The spectral gap from a supersymmetric partner

(a) On the line let W = x³/4 + x/4 − 1 and H₋ = −d²/dx² + W² − W′. Its gap Δ is the slowest relaxation rate of the diffusion dX = −2W(X)dt + √2·dB. Bound Δ.
(b) As in (a), with W = x³/4 + x/4 − 2.

Bounds are rounded outwards (lower ones down, upper ones up). Percentages come from the rounded numbers as printed.

(a) With Q = d/dx + W, H₋ = Q†Q annihilates the normalizable exp(−∫W). QQ† has the same spectrum without that zero, so Δ is the lowest level of H = QQ† = −d²/dx² + V, with V = W² + W′. Here V = x⁶/16 + x⁴/8 − x³/2 + 13x²/16 − x/2 + 5/4.

As H = H₋ + 2W′ and
  2W′ − 1/2 = 3x²/2 ≥ 0
the Bakry–Émery bound is Δ ≥ 1/2 = 0.5.

For real w(x), integrating ‖ψ′ + wψ‖² by parts gives H = A†A + U, with A = d/dx + w and U = V + w′ − w². As A†A ≥ 0, Δ ≥ inf U, and a number lies under U if the difference can be written with no negative term.

With w = ax, U = x⁶/16 + x⁴/8 − x³/2 + (13/16 − a²)x² − x/2 + a + 5/4, and inf U is largest near a = 0.500. For w = x/2,
  w′ = 1/2 and w² = x²/4
  U = x⁶/16 + x⁴/8 − x³/2 + 9x²/16 − x/2 + 7/4
  U − 3/2 = x⁶/16 + x⁴/8 − x³/2 + 9x²/16 − x/2 + 1/4 = (x − 1)²[(1/16)(x² + x)² + x²/4 + 1/4] ≥ 0
so Δ ≥ 3/2 = 1.5.

With w = bx + a, U = x⁶/16 + x⁴/8 − x³/2 + (13/16 − b²)x² − (2ab + 1/2)x − a² + b + 5/4, and inf U is largest near a = −0.422 and b = 0.865. For w = 15x/16 − 7/16,
  w′ = 15/16 and w² = 225x²/256 − 105x/128 + 49/256
  U = x⁶/16 + x⁴/8 − x³/2 − 17x²/256 + 41x/128 + 511/256
  U − 11/6 = (x + 1/2)²[(x − 5/4)²[(1/16)(x + 3/4)² + 31/128] + (1/32)(x − 7/4)² + 35/45056] + (3/176)(x − 4/3)² ≥ 0
so Δ ≥ 11/6 > 1.833.

No orthogonality is needed for an upper bound on the partner. Take ψ = φ = e^(−5(x − 1/3)²/8), so that ψ′/φ = 5/12 − 5x/4. Averaging over the normalized φ², x is Gaussian with mean 1/3 and variance 2/5, so ⟨x⟩ = 1/3, ⟨x²⟩ = 23/45, ⟨x³⟩ = 59/135, ⟨x⁴⟩ = 1537/2025 and ⟨x⁶⟩ = 33451/18225. Then
  kinetic = ⟨25x²/16 − 25x/24 + 25/144⟩ = 115/144 − 25/72 + 25/144 = 5/8
  potential = ⟨x⁶/16 + x⁴/8 − x³/2 + 13x²/16 − x/2 + 5/4⟩ = 33451/291600 + 1537/16200 − 59/270 + 299/720 − 1/6 + 5/4 = 54299/36450
and Δ ≤ 5/8 + 54299/36450 < 2.115.

So 1.833 ≤ Δ ≤ 2.115, a gap of 13% of Δ itself. Numerically (uncertified) Δ ≈ 2.0892. On the same scale the lower bounds 0.500, 1.500 and 1.833 miss it by 76%, 28% and 12%, and the upper by 1.2%.

(b) Here V = x⁶/16 + x⁴/8 − x³ + 13x²/16 − x + 17/4.

As H = H₋ + 2W′ and
  2W′ − 1/2 = 3x²/2 ≥ 0
the Bakry–Émery bound is Δ ≥ 1/2 = 0.5.

With w = ax³, U = (1/16 − a²)x⁶ + x⁴/8 − x³ + (3a + 13/16)x² − x + 17/4, and inf U is largest near a = 0.178. For w = x³/6,
  w′ = x²/2 and w² = x⁶/36
  U = 5x⁶/144 + x⁴/8 − x³ + 21x²/16 − x + 17/4
  U − 16/5 = (5/21)(x − 21/10)² + x²(x − 3/2)²[(5/144)(x + 3/2)² + 471/5408] + (525/2704)x²(x − 799/420)² ≥ 0
so Δ ≥ 16/5 = 3.2.

Take ψ = φ = e^(−3(x − 1)²/4), so that ψ′/φ = 3/2 − 3x/2. Averaging over the normalized φ², x is Gaussian with mean 1 and variance 1/3, so ⟨x⟩ = 1, ⟨x²⟩ = 4/3, ⟨x³⟩ = 2, ⟨x⁴⟩ = 10/3 and ⟨x⁶⟩ = 104/9. Then
  kinetic = ⟨9x²/4 − 9x/2 + 9/4⟩ = 3 − 9/2 + 9/4 = 3/4
  potential = ⟨x⁶/16 + x⁴/8 − x³ + 13x²/16 − x + 17/4⟩ = 13/18 + 5/12 − 2 + 13/12 − 1 + 17/4 = 125/36
and Δ ≤ 3/4 + 125/36 = 38/9 < 4.23.

So 3.20 ≤ Δ ≤ 4.23, a gap of 25% of Δ itself. Numerically (uncertified) Δ ≈ 4.109. On the same scale the lower bounds 0.50 and 3.20 miss it by 88% and 22%, and the upper by 2.9%.